Weighted clusters for the spin-1/2 Heisenberg model in a field on the J₁–J₂ square lattice, J = (1, 0.5), h = 3

Spins 1/2 sit on the infinite J₁–J₂ square lattice. Its 2D cell has one site (A), and A(1,0) is A shifted by (1,0) cells. Each cell's four bonds form two symmetry classes:
class 1, J₁ = 1: A–A(1,0), A–A(0,1) (first neighbours, making a connected net)
class 2, J₂ = 0.5: A–A(1,1), A–A(1,−1) (second neighbours, making separate nets)
H = Σ J Sᵢ·Sⱼ − h Σ Sᶻᵢ counts each bond once, with h = 3 and ħ = 1. Bound the ground-state energy per site, e.

Bounds are rounded outwards (lower ones down, upper ones up), and a tiny safety margin can shift even round values. Unless stated otherwise, gaps and percentages come from the printed numbers.

Let c₁, c₂ be the means of ⟨S·S⟩ over each class and m that of ⟨Sᶻ⟩ over the sites. Then e = 2c₁ + c₂ − 3m. Let each bond take the field 0.5 |J| from each end. One bond splits by its total Sᶻ, with levels −0.75, 0.25, −0.25, 0.75 in class 1; −0.375, 0.125, −0.125, 0.375 in class 2. Term by term, e ≥ −2 × 0.75 − 2 × 0.375 = −2.2500.

Any state bounds e from above. These repeat a unit along the given cell vectors, perhaps with commuting or disjoint gates on top, so that interval arithmetic can evaluate them on the infinite lattice.
optimized unit | repeated by | e ≤
two unentangled spins | (1,1) (1,−1) | −0.8125 + 10⁻⁶
two spins with 8 commuting gates exp(−iθSᶻSᶻ), one a bond, in local axes | (1,1) (1,−1) | −0.8521
one 16-site cluster | (4,0) (0,4) | −0.8779
one 16-site cluster joined by three 4-site gates | (4,0) (0,4) | −0.8871

For Anderson's cluster bound, spread one cell's total couplings, 2 for c₁, 1 for c₂ and −3 for m, over the matching terms in a cluster, to make an operator W. Averaged over its symmetry copies, ⟨W⟩ = e in the ground state, so e ≥ λ for its lowest eigenvalue λ. The weights can be tuned, and other terms added with weights that cancel over equivalent places, since neither changes that average. These are six of 50 clusters tried with tuned weights, each the best trade-off of bound and simplicity in its size range, except V, picked as a weaker contrast:
I, a tetrahedron: A, A(1,0), A(0,−1), A(1,−1)
II, A with six of its eight neighbours: A, A(−1,0), A(1,0), A(0,1), A(0,−1), A(−1,1), A(−1,−1)
III, A with its eight neighbours: A, A(1,0), A(−1,0), A(0,1), A(0,−1), A(1,1), A(1,−1), A(−1,1), A(−1,−1)
IV, a tetrahedron with eight of its twelve neighbours: A, A(1,0), A(0,−1), A(1,−1), A(−1,0), A(0,1), A(2,0), A(1,1), A(−1,−1), A(0,−2), A(2,−1), A(1,−2)
V, a class-2 square with eight of its 17 neighbours: A, A(1,1), A(2,0), A(1,−1), A(0,1), A(0,−1), A(2,1), A(2,−1), A(−1,0), A(3,0), A(1,2), A(1,−2)
VI, a class-2 bond with its twelve neighbours: A, A(1,1), A(1,0), A(0,1), A(−1,−1), A(2,2), A(−1,0), A(0,−1), A(2,1), A(1,2), A(2,0), A(1,−1), A(−1,1), A(0,2)

The table has certified lower bounds on e, with the number of free weights in brackets. The gap is from a row's best bound to the best trial state's energy, relative to that energy's magnitude, 0.8871.
cluster | sites | bonds by class | equal weights | tuned weights | added pair terms | added three-site terms | gap | seconds
I | 4 | 4+2 | −1.0001 | none free | none free | none free | 13% | <0.1
II | 7 | 8+6 | −1.1102 | −0.9603 (10) | −0.9552 (28) | −0.9476 (83) | 6.8% | 0.5
III | 9 | 12+8 | −1.0768 | −0.9402 (4) | −0.9379 (10) | −0.9332 (31) | 5.2% | 1
IV | 12 | 16+14 | −1.0563 | −0.9265 (5) | −0.9239 (15) | −0.9184 (65) | 3.5% | 9
V | 12 | 12+12 | −1.1473 | −1.0361 (4) | −0.9918 (14) | −0.9680 (56) | 9.1% | 8
VI | 14 | 20+16 | −1.0231 | −0.9219 (14) | −0.9187 (54) | not run | 3.6% | 17
On IV, tuned weights close 77% of the gap from −1.0563, added pair terms 1.5% and added three-site terms 3.3%. The 9 sites of III beat the 12 of V by 0.0348.

Number the sites of IV from 1 to 12. Each row's terms share its weight evenly.
for | terms | equal weight | mean in a ground state of that W | tuned weight
c₁ | 1–2, 1–3, 2–4, 3–4 | 0.5 | −0.433 | 1.037
c₁ | 1–5, 1–6, 2–7, 2–8, 3–9, 3–10, 4–11, 4–12 | 1 | −0.084 | 0.827
c₁ | 5–9, 6–8, 7–11, 10–12 | 0.5 | 0.226 | 0.136
c₂ | 1–4, 2–3 | 1/7 | 0.210 | 0.382
c₂ | 1–8, 1–9, 2–6, 2–11, 3–5, 3–12, 4–7, 4–10 | 4/7 | 0.054 | 0.539
c₂ | 5–6, 7–8, 9–10, 11–12 | 2/7 | 0.248 | 0.079
m | 1, 2, 3, 4 | −1 | 0.043 | −2.164
m | 5, 6, 7, 8, 9, 10, 11, 12 | −2 | 0.479 | −0.836
Equal weights let c₁ be −0.433 on 1–2 but 0.226 on the equivalent 5–9. Tuning gives these two terms the weights 0.26 and 0.034, and both means become −0.075 in a mixture of the tuned W's lowest states. For total Sᶻ = 2, 3, 4, 5, 6, W's lowest levels are −0.9050, −0.9264, −0.9265, −0.9029, −0.7500, and no other sector goes below the least of them. With these rounded weights, interval Cholesky factorization proves W ≥ −0.9266, so e ≥ −0.9266. The table's −0.9265 comes from a separate certificate, with the weights tuned to seven decimals.

That optimum still tells apart operators that the lattice makes equivalent. Added terms equalize the sets (a), (b) and (c) in turn, each the best of up to four tried, using four of the ten further free weights.
set | added terms | mean just before its turn | weight
(a) | Sᶻ₁Sᶻ₄, Sᶻ₂Sᶻ₃ | 0.042 | 0.145
(a) | Sᶻ₁Sᶻ₈, Sᶻ₂Sᶻ₁₁, Sᶻ₃Sᶻ₁₂, Sᶻ₄Sᶻ₇, Sᶻ₃Sᶻ₅, Sᶻ₂Sᶻ₆, Sᶻ₁Sᶻ₉, Sᶻ₄Sᶻ₁₀ | 0.034 | −0.005
(a) | Sᶻ₅Sᶻ₆, Sᶻ₇Sᶻ₈, Sᶻ₉Sᶻ₁₀, Sᶻ₁₁Sᶻ₁₂ | 0.032 | −0.14
(b) | Sᶻ₁Sᶻ₁₁, Sᶻ₁Sᶻ₁₂, Sᶻ₃Sᶻ₇, Sᶻ₃Sᶻ₈, Sᶻ₄Sᶻ₅, Sᶻ₄Sᶻ₆, Sᶻ₂Sᶻ₉, Sᶻ₂Sᶻ₁₀ | 0.088 | 0.065
(b) | Sᶻ₅Sᶻ₈, Sᶻ₅Sᶻ₁₀, Sᶻ₆Sᶻ₇, Sᶻ₈Sᶻ₁₁, Sᶻ₆Sᶻ₉, Sᶻ₉Sᶻ₁₂, Sᶻ₁₀Sᶻ₁₁, Sᶻ₇Sᶻ₁₂ | 0.077 | −0.065
(c) | SˣSˣ + SʸSʸ on 1–11, 1–12, 2–9, 2–10, 3–7, 3–8, 4–5, 4–6 | 0.033 | −0.069
(c) | SˣSˣ + SʸSʸ on 5–8, 5–10, 6–7, 6–9, 7–12, 8–11, 9–12, 10–11 | 0.044 | 0.069
The eight earlier weights are now 0.951, 0.897, 0.152, 0.285, 0.593, 0.122, −2.178, −0.822. With this rounding, W ≥ −0.9244, so e ≥ −0.9244, a gain of 0.0022. With unrounded weights, the three steps bring 52%, 27% and 21% of the gain. The table's −0.9239 comes from a separate certificate, with all 15 free weights tuned to seven decimals.

The best lower bound is the table's entry for IV with added three-site terms, whose certificate isn't printed. So −0.9184 ≤ e ≤ −0.8871, which is 0.0746 to 0.1059 below the unentangled state's −0.8125. Diagonalizing 16 sites with periods (4,0) (0,4) gives an uncertified −0.9061.
uncertified mean | optimum of cluster IV | best trial state | difference × coefficient in e
c₁ | −0.0665 | −0.0539 | 0.0252
c₂ | 0.0744 | 0.0991 | 0.0247
m | 0.2866 | 0.2928 | −0.0186
The last column adds up to 0.0313, which is cluster IV's gap.

Retuning cluster IV, without added terms, at other values of h gives these bounds, beside its uncertified means:
h | e ≥ | c₁ | c₂ | m
0 | −0.5415 | −0.28 | 0.02 | 0.00
1 | −0.5662 | −0.27 | 0.04 | 0.07
2 | −0.6882 | −0.22 | 0.10 | 0.18
4 | −1.2501 | 0.10 | 0.15 | 0.40
5 | −1.7501 | 0.25 | 0.25 | 0.50
7 | −2.7501 | 0.25 | 0.25 | 0.50
Used as a trial state at another h, the original ground state has energy e + (−m)(h − 3), which can't be below that row's bound. Since e ≤ −0.8871, h = 4 gives m ≤ (−1.2501 + 0.8871)/(−1) ≤ 0.363 and h = 2 gives m ≥ (−0.6882 + 0.8871)/1 ≥ 0.198.